Ground-state phase diagram of the hard-core lattice gas on the ABC-stacked triangular lattice

The infinite ABC-stacked triangular lattice consists of the integer points (x, y, z) with x − y ≡ z mod 3, with metric R² = x² + xy + y² + 4z². Each site has an occupation n = 0 or 1, and H = Σ V nᵢnⱼ − Σ μ nᵢ, counting each pair once, with couplings labelled by symmetry class. No two particles may form a pair of class 1.

class | R² | example | pairs per site
1 | 3 | (0,0,0) to (1,1,0) | 3
2 | 5 | (0,0,0) to (1,0,1) | 3
4 | 9 | (0,0,0) to (3,0,0) | 3

Bound the ground-state energy per site, E₀, for all real V₂, V₄ and μ.

With spatial averages θ = ⟨n⟩ and P = ⟨nᵢnⱼ⟩, the energy per site is E = −μθ + 3V₂P₂ + 3V₄P₄. An inequality that holds in every state of a small cluster can be averaged over all the cluster's symmetry images. That makes it a linear constraint on these moments in any configuration, periodic or not. Below, a, b, c, … are the values on a cluster's sites, in order, and brackets give the classes of their pairs.

On the pair a (0,0,0), b (3,0,0) [in class 4], L₁ = ⟨b(1−a)⟩ = θ − P₄ ≥ 0.
On the tetrahedron a (2,−1,0), b (0,0,0), c (1,1,0), d (1,0,1) [ab, ac, bc excluded; ad, bd, cd in class 2], the integer N = a+b+c−d has ⟨N⟩ = 2θ and ⟨N²⟩ = 4θ − 6P₂, so N(N−1) ≥ 0 gives L₂ = θ − 3P₂ ≥ 0.
On the rhombus a (2,−1,0), b (0,0,0), c (3,0,0), d (1,1,0) [ab, ac, ad, bd, cd excluded; bc in 4], N = a+b+c+d has ⟨N⟩ = 4θ and ⟨N²⟩ = 4θ + 2P₄, so (N−1)(N−2) ≥ 0 gives L₃ = 1 − 4θ + P₄ ≥ 0.
On the sites of L₂, N = a+b+c+d has ⟨N⟩ = 4θ and ⟨N²⟩ = 4θ + 6P₂, so (N−1)(N−2) ≥ 0 gives L₄ = 1 − 4θ + 3P₂ ≥ 0.
On a (0,0,0), b (1,1,0), c (−1,2,0), d (0,3,0), e (1,0,1), f (−1,1,1), g (0,2,1), add these lines, whose means follow the arrows:
  2a − (b + c + e + f + g) → −3θ
  3dg + ae + af + be + bg + cf + cg → 9P₂
  −3ad → −3P₄
  bf + ce − 2ag → 0, in a further class 3, with R² = 8
Over 24 allowed states the least sum is −1, so L₅ = 1 − 3θ + 9P₂ − 3P₄ ≥ 0.

These, with the obvious P₂ ≥ 0 and P₄ ≥ 0, enclose a polytope with 6 vertices. As E is linear, its least value at a vertex bounds E₀ from below.

vertex | k with Lₖ = 0 | θ | P₂ | P₄ | E
I | 1, 2 | 0 | 0 | 0 | 0
II | 1, 2, 3, 4, 5 | 1/3 | 1/9 | 1/3 | (V₂ + 3V₄ − μ)/3
III | 2, 3 | 1/4 | 1/12 | 0 | (V₂ − μ)/4
IV | 4, 5 | 1/4 | 0 | 1/12 | (V₄ − μ)/4
V | 3, 4 | 1/4 | 0 | 0 | −μ/4
VI | 1, 5 | 1/6 | 0 | 1/6 | (3V₄ − μ)/6

Periodic structures realize these:
I: the empty lattice.
II: particles only where y ≡ 0 mod 3 (3-site cell, space group C2/m).
III: particles only at (0,0,0), with periods (1,0,1), (3,−2,−1), (1,2,−1) (4-site cell, space group C2/m).
IV: particles only where y + 2z ≡ 0 mod 4 (4-site cell, space group C2/m).
V: particles only at (0,0,0), with periods (2,0,−1), (2,−2,1), (0,2,1) (4-site cell, space group R-3m).
VI: particles only where 2x + z ≡ 0 mod 6 (6-site cell, space group C2/m).

As all 6 are realized, the bound is always exact. A realized vertex is a ground state wherever no adjacent vertex (in brackets) is lower:
I: V₂ + 3V₄ ≥ μ (II), V₂ ≥ μ (III), μ ≤ 0 (V), 3V₄ ≥ μ (VI).
II: μ ≥ V₂ + 3V₄ (I), μ ≥ V₂ + 12V₄ (III), μ ≥ 4V₂ + 9V₄ (IV), μ ≥ 4V₂ + 12V₄ (V), μ ≥ 2V₂ + 3V₄ (VI).
III: μ ≥ V₂ (I), V₂ + 12V₄ ≥ μ (II), V₂ ≤ 0 (V).
IV: 4V₂ + 9V₄ ≥ μ (II), V₄ ≤ 0 (V), 3V₄ + μ ≥ 0 (VI).
V: μ ≥ 0 (I), 4V₂ + 12V₄ ≥ μ (II), V₂ ≥ 0 (III), V₄ ≥ 0 (IV).
VI: μ ≥ 3V₄ (I), 2V₂ + 3V₄ ≥ μ (II), 3V₄ + μ ≤ 0 (IV).

The last table starts from the box in which each moment has its own range, and admits the Lₖ by cluster size. It counts the region's vertices and those that a structure realizes. The searches whose results were kept took 0.1 s, with candidate clusters and inequalities already listed.

inequalities | vertices | realized | relative volume
none | 8 | 1 | 486
up to 2 sites | 6 | 1 | 243
up to 4 sites | 5 | 4 | 1.13
up to 7 sites | 6 | 6 | 1.00